The scattering length of the tail 1/r⁸ + 4/r¹² outside a hard core in the s wave, bounded by its Born series

In the continuum in three dimensions, H = −∇² + g v(r) (ħ = 1, mass ½), with v(r) = 1/r⁸ + 4/r¹² outside a hard core at r = 1, where the wavefunction vanishes. At zero energy and ℓ = 0 the radial function R approaches 1 − a/r. How tightly do N Born terms confine a at g = 40 and g = −20, and what changes with ℓ = 1?

Bounds are rounded outwards (lower ones down, upper ones up), as is the limit on the eigenvalues x, but coefficients in formulas go to the nearest. Percentages, except shares of μ, come from the printed numbers.

Expand r R = Σ(−g)ⁿfₙ from the free solution f₀ = r − 1. Later orders are bounded and solve −fₙ₊₁″ = v fₙ with fₙ₊₁(1) = 0. Then a = 1 + m₀g − m₁g² + m₂g³ − …, with mₙ = fₙ₊₁(∞).

v f₀ = 1/r⁷ − 1/r⁸ + 4/r¹¹ − 4/r¹²
f₁ = 61/3465 − 1/(30r⁵) + 1/(42r⁶) − 2/(45r⁹) + 2/(55r¹⁰)
m₀ = 61/3465 ≈ 0.01760462
v f₁ = 61/(3465r⁸) + 244/(3465r¹²) − 1/(30r¹³) + 1/(42r¹⁴) − 8/(45r¹⁷) + 152/(1155r¹⁸) − 8/(45r²¹) + 8/(55r²²)
f₂ = 216967/373438065 − 61/(145530r⁶) − 122/(190575r¹⁰) + 1/(3960r¹¹) − 1/(6552r¹²) + 1/(1350r¹⁵) − 19/(39270r¹⁶) + 2/(4275r¹⁹) − 2/(5775r²⁰)
m₁ = 216967/373438065 ≈ 0.0005809986
m₂ ≈ 0.00002235448, m₃ ≈ 8.794528×10⁻⁷, m₄ ≈ 3.474313×10⁻⁸, m₅ ≈ 1.373702×10⁻⁹, m₆ ≈ 5.432413×10⁻¹¹

These are moments of a positive measure μ on the eigenvalues x of the Birman–Schwinger kernel K = √v (−∇²)⁻¹ √v, and a − 1 = ∫ g dμ/(1 + gx). Here Tr K = 139/2310 ≈ 0.060173 and Tr K² = 21689/13103090 ≈ 0.0016553, which exceeds each x², so 0 < x < 1/24. For g > −24, Jensen's inequality for dμ shows that 1 + (61g/3465)/(1 + 0.0330026g) is below a for repulsion and above it for attraction. For x dμ it gives a ≤ 1 + 61g/3465 − 0.000580999g²/(1 + 0.0384760g). For (1 − 24x)dμ, whose mean is (m₁ − 24m₂)/(m₀ − 24m₁) ≈ 0.0121539, it gives a ≥ 1 + 0.00516817g/(1 + 0.0121539g) + 0.0124364g/(1 + g/24). With m₀m₂ − m₁² ≈ 5.5983×10⁻⁸, m₀m₃ − m₁m₂ ≈ 2.4945×10⁻⁹ and m₁m₃ − m₂² ≈ 1.1238×10⁻¹¹, the two-point Gauss rule sharpens the first formula to 1 + (61g/3465 + 0.000203439g²)/(1 + 0.0445586g + 0.000200744g²). Decimals are shown rounded, while these formulas, the Born sums and the bounds use unrounded ones. The tables use such rules for N moments, fixing nodes at the ends of the range as needed (Radau, Lobatto), and gaps are relative to a − 1 as found by direct integration.

At g = 40 the series diverges, its radius being below m₀/m₁ ≈ 30.30:
N | Born sum | lower | upper | gap
1 | 1.704 | 1.264 | 1.705 | 133%
2 | 0.7746 | 1.303 | 1.356 | 16%
3 | 2.205 | 1.3256 | 1.3381 | 3.8%
4 | −0.04613 | 1.33177 | 1.3347 | 0.88%
5 | 3.512 | 1.33195 | 1.332210 | 0.078%
6 | −2.115 | 1.3321729 | 1.332195 | 0.0067%
Direct integration (uncertified) gives 1.3321744, so the upper bound has 86% of the slack at N = 4.

At g = −20 the sector has no bound state, since 20 < 24:
N | Born sum | lower | upper | gap
1 | 0.6479 | −1.12 | 0.65 | 123%
2 | 0.4155 | −0.75 | −0.03 | 50%
3 | 0.2367 | −0.63 | −0.360 | 19%
4 | 0.09596 | −0.55 | −0.4314 | 8.3%
5 | −0.01522 | −0.453 | −0.43552 | 1.2%
6 | −0.1031 | −0.4368 | −0.4357545 | 0.073%
7 | −0.1727 | −0.435790 | −0.43576050 | 0.0021%
Direct integration (uncertified) gives −0.43576068, so the four-term sum misses by 37% and the Gauss rule by 0.30%.

With ℓ = 1, R approaches r − a/r², r²R = Σ(−g)ⁿfₙ, f₀ = r³ − 1 and −fₙ₊₁″ + 2fₙ₊₁′/r = v fₙ with fₙ₊₁(1) = 0:
v f₀ = 1/r⁵ − 1/r⁸ + 4/r⁹ − 4/r¹²
f₁ = 779/12285 − 1/(18r³) + 1/(54r⁶) − 2/(35r⁷) + 2/(65r¹⁰)
m₀ = 779/12285 ≈ 0.06341066
m₁ ≈ 0.001310914, m₂ ≈ 0.00003780911, m₃ ≈ 1.138915×10⁻⁶
Now Tr K = 173/3510 ≈ 0.049288 and Tr K² = 537659/538388370 ≈ 0.00099865, so 0 < x < 1/31. For g > −31, 1 + 0.0280790g/(1 + 0.00609650g) + 0.0353316g/(1 + g/31) ≤ a ≤ 1 + 779g/12285 − 0.00131091g²/(1 + 0.0288418g). At g = 40 that is 2.520 ≤ a ≤ 2.563, around the integrated 2.5413, a gap of 2.8% instead of 3.8%. The Gauss rule 1 + (779g/12285 + 0.000804773g²)/(1 + 0.0333648g + 0.0000935067g²) gives a ≥ 2.5393. Numerically, the largest x is 1/32.83 instead of 1/25.29, and its share of μ 63% instead of 81%.